Do the charges −1, −1.05 and 3/2 bind at masses 1, 1/4 and 0.1?

In the 3D continuum (ħ = 1), three particles with masses 1, 1/4 and 0.1 and charges −1, −1.05 and 3/2 have
H = p₁²/2 + 2p₂² + 5p₃² + 1.05/r₁₂ − 3/(2r₁₃) − 1.575/r₂₃.
E is the bottom of the spectrum at zero total momentum.

Final and intermediate bounds are rounded outwards (lower ones down, upper ones up), with their coefficients rounded in the safe direction. Percentages come from the printed numbers.

1. The threshold. The atom 13 has reduced mass 1/11 and energy −9/88 and the atom 23 has reduced mass 1/14 and energy −567/6400, so binding means E < −9/88 ≈ −0.10227. Far away, particle 2 feels −0.525/r, which guarantees some binding but not how much.

2. One exponential. Any state's mean energy bounds E from above. Put r₁₂ = x + y, r₁₃ = x + z, r₂₃ = y + z, with volume r₁₂r₁₃r₂₃ dx dy dz. For the weight exp(−αx − βy − γz), let Π = αβγ. In units of 1/Π³, the overlap (the integral of 1) is 2(α + β + γ)(αβ + αγ + βγ) − 4Π, and the integral of 1/r₁₂ is 2α²β² + (α + β + γ)Π. By parts, ψ = e^(−F) has ⟨p²⟩ = ⟨∇²F⟩/2. Between two exponentials with exponents a, b and a′, b′ at a particle, its p² gives (a + b)(a′ + b′) − (ab′ + a′b)(1 − cos θ), with θ the angle there, and the integral of 1 − cos θ₁ is 4α²(β + γ). Take ψ = exp(−r₁₂/2 − 3r₁₃ − 3r₂₃/2).
ψ² has (α, β, γ) = (7, 4, 9), Π = 252 and overlap 2·20·127 − 4·252 = 4072. 1/r₁₂ gives 2·28² + 5040 = 6608, 1/r₁₃ gives 2·63² + 5040 = 12978 and 1/r₂₃ gives 2·36² + 5040 = 7632.
Then p₁² gives (1/2)·6608 + 3·12978 = 42238, p₂² gives (1/2)·6608 + (3/2)·7632 = 14752 and p₃² gives 3·12978 + (3/2)·7632 = 50382. The kinetic energy is (1/2)·42238 + 2·14752 + 5·50382 = 302533 and the net attraction is −1.05·6608 + (3/2)·12978 + 1.575·7632 = 24549.
Multiplying the exponents by λ gives ⟨H⟩ ≤ 74.2960λ² − 6.02873λ. At λ ≈ 0.04057, E ≤ −6.02873²/(4·74.2960) ≤ −0.12229. That is 19.6% below −9/88.

3. Two exponentials. Take ψ = φ + 0.8χ, with φ = exp(−r₁₂ − 4r₁₃ − 7r₂₃) and χ = exp(−2r₁₂ − 8r₁₃ − r₂₃).
φ² has (α, β, γ) = (10, 16, 22), Π = 3520 and overlap 2·48·732 − 4·3520 = 56192. 1/r₁₂ gives 2·160² + 168960 = 220160, 1/r₁₃ gives 2·220² + 168960 = 265760 and 1/r₂₃ gives 2·352² + 168960 = 416768.
Then p₁² gives 220160 + 4·265760 = 1283200, p₂² gives 220160 + 7·416768 = 3137536 and p₃² gives 4·265760 + 7·416768 = 3980416. The kinetic energy is (1/2)·1283200 + 2·3137536 + 5·3980416 = 26818752 and the net attraction is −1.05·220160 + (3/2)·265760 + 1.575·416768 = 823881.6.
φχ has (α, β, γ) = (15, 11, 20), Π = 3300 and overlap 2·46·685 − 4·3300 = 49820. 1/r₁₂ gives 2·165² + 151800 = 206250, 1/r₁₃ gives 2·300² + 151800 = 331800 and 1/r₂₃ gives 2·220² + 151800 = 248600. The three 1 − cos θ give 27900, 16940 and 41600.
Then p₁² gives 50·49820 − 16·27900 = 2044600, p₂² gives 24·49820 − 15·16940 = 941580 and p₃² gives 99·49820 − 60·41600 = 2436180. The kinetic energy is (1/2)·2044600 + 2·941580 + 5·2436180 = 15086360 and the net attraction is −1.05·206250 + (3/2)·331800 + 1.575·248600 = 1345365/2.
χ² has (α, β, γ) = (20, 6, 18), Π = 2160 and overlap 2·44·588 − 4·2160 = 43104. 1/r₁₂ gives 2·120² + 95040 = 123840, 1/r₁₃ gives 2·360² + 95040 = 354240 and 1/r₂₃ gives 2·108² + 95040 = 118368.
Then p₁² gives 2·123840 + 8·354240 = 3081600, p₂² gives 2·123840 + 118368 = 366048 and p₃² gives 8·354240 + 118368 = 2952288. The kinetic energy is (1/2)·3081600 + 2·366048 + 5·2952288 = 17034336 and the net attraction is −1.05·123840 + (3/2)·354240 + 1.575·118368 = 587757.6.
Relative to φ², the other two have the weights 1.6·(16/15)³ ≈ 1.941807 and 0.64·(44/27)³ ≈ 2.769789. The sums are about 272321.8 for the norm, 103295100 for the kinetic energy and 3758066 for the attraction.
Multiplying the exponents by λ gives ⟨H⟩ ≤ 379.313λ² − 13.8000λ. At λ ≈ 0.01819, E ≤ −13.8000²/(4·379.313) ≤ −0.12551.

Result: E ≤ −0.12551. The system is bound by at least 0.12551 − 9/88 ≥ 0.02323, or about 22.7% of the atom's binding energy. A large basis gives −0.13055 (uncertified), so the proof finds about 82% of the binding.
Step 3's state has ⟨1/r₁₂⟩ ≤ 0.0644, ⟨1/r₁₃⟩ ≈ 0.126 and ⟨1/r₂₃⟩ ≈ 0.0820. So it stays below −9/88 while the coefficient of 1/r₁₂ is under 1.05 + 0.02323/0.0644 ≥ 1.41.

Second case. Three particles with masses 1, 1/4 and 0.1 and charges −1, −3/2 and 3/2 have
H = p₁²/2 + 2p₂² + 5p₃² + 3/(2r₁₂) − 3/(2r₁₃) − 9/(4r₂₃).

1. The threshold. The atom 13 has reduced mass 1/11 and energy −9/88 and the atom 23 has reduced mass 1/14 and energy −81/448, so binding means E < −81/448 ≈ −0.18080.

2. One exponential. Take ψ = exp(−r₁₂/2 − 13r₂₃/2).
ψ² has (α, β, γ) = (1, 14, 13), Π = 182 and overlap 2·28·209 − 4·182 = 10976. 1/r₁₂ gives 2·14² + 5096 = 5488, 1/r₁₃ gives 2·13² + 5096 = 5434 and 1/r₂₃ gives 2·182² + 5096 = 71344.
Then p₁² gives (1/2)·5488 = 2744, p₂² gives (1/2)·5488 + (13/2)·71344 = 466480 and p₃² gives (13/2)·71344 = 463736. The kinetic energy is (1/2)·2744 + 2·466480 + 5·463736 = 3253012 and the net attraction is −(3/2)·5488 + (3/2)·5434 + (9/4)·71344 = 160443.
Multiplying the exponents by λ gives ⟨H⟩ ≤ 296.375λ² − 14.6176λ. At λ ≈ 0.02466, E ≤ −14.6176²/(4·296.375) ≤ −0.18023. That is 0.32% above −81/448.

3. Two exponentials. Take ψ = φ + χ, with φ = exp(−r₁₂ − 13r₂₃) and χ = exp(−r₁₂ − 10r₁₃ − 5r₂₃).
φ² has (α, β, γ) = (2, 28, 26), Π = 1456 and overlap 2·56·836 − 4·1456 = 87808. 1/r₁₂ gives 2·56² + 81536 = 87808, 1/r₁₃ gives 2·52² + 81536 = 86944 and 1/r₂₃ gives 2·728² + 81536 = 1141504.
Then p₁² gives 87808, p₂² gives 87808 + 13·1141504 = 14927360 and p₃² gives 13·1141504 = 14839552. The kinetic energy is (1/2)·87808 + 2·14927360 + 5·14839552 = 104096384 and the net attraction is −(3/2)·87808 + (3/2)·86944 + (9/4)·1141504 = 2567088.
φχ has (α, β, γ) = (12, 20, 28), Π = 6720 and overlap 2·60·1136 − 4·6720 = 109440. 1/r₁₂ gives 2·240² + 403200 = 518400, 1/r₁₃ gives 2·336² + 403200 = 628992 and 1/r₂₃ gives 2·560² + 403200 = 1030400. The three 1 − cos θ give 27648, 64000 and 100352.
Then p₁² gives 11·109440 − 10·27648 = 927360, p₂² gives 84·109440 − 18·64000 = 8040960 and p₃² gives 195·109440 − 130·100352 = 8295040. The kinetic energy is (1/2)·927360 + 2·8040960 + 5·8295040 = 58020800 and the net attraction is −(3/2)·518400 + (3/2)·628992 + (9/4)·1030400 = 2484288.
χ² has (α, β, γ) = (22, 12, 30), Π = 7920 and overlap 2·64·1284 − 4·7920 = 132672. 1/r₁₂ gives 2·264² + 506880 = 646272, 1/r₁₃ gives 2·660² + 506880 = 1378080 and 1/r₂₃ gives 2·360² + 506880 = 766080.
Then p₁² gives 646272 + 10·1378080 = 14427072, p₂² gives 646272 + 5·766080 = 4476672 and p₃² gives 10·1378080 + 5·766080 = 17611200. The kinetic energy is (1/2)·14427072 + 2·4476672 + 5·17611200 = 104222880 and the net attraction is −(3/2)·646272 + (3/2)·1378080 + (9/4)·766080 = 2821392.
Relative to φ², the other two have the weights 2·(13/60)³ ≈ 0.02034259 and (91/495)³ ≈ 0.006213103. The sums are about 90858.60 for the norm, 105924200 for the kinetic energy and 2635154 for the attraction.
Multiplying the exponents by λ gives ⟨H⟩ ≤ 1165.82λ² − 29.0028λ. At λ ≈ 0.01244, E ≤ −29.0028²/(4·1165.82) ≤ −0.18037.

Result: E ≤ −81/448, the threshold itself. The trial states reach only −0.18037, so they fail to prove binding. A large basis reaches −0.18191 (uncertified).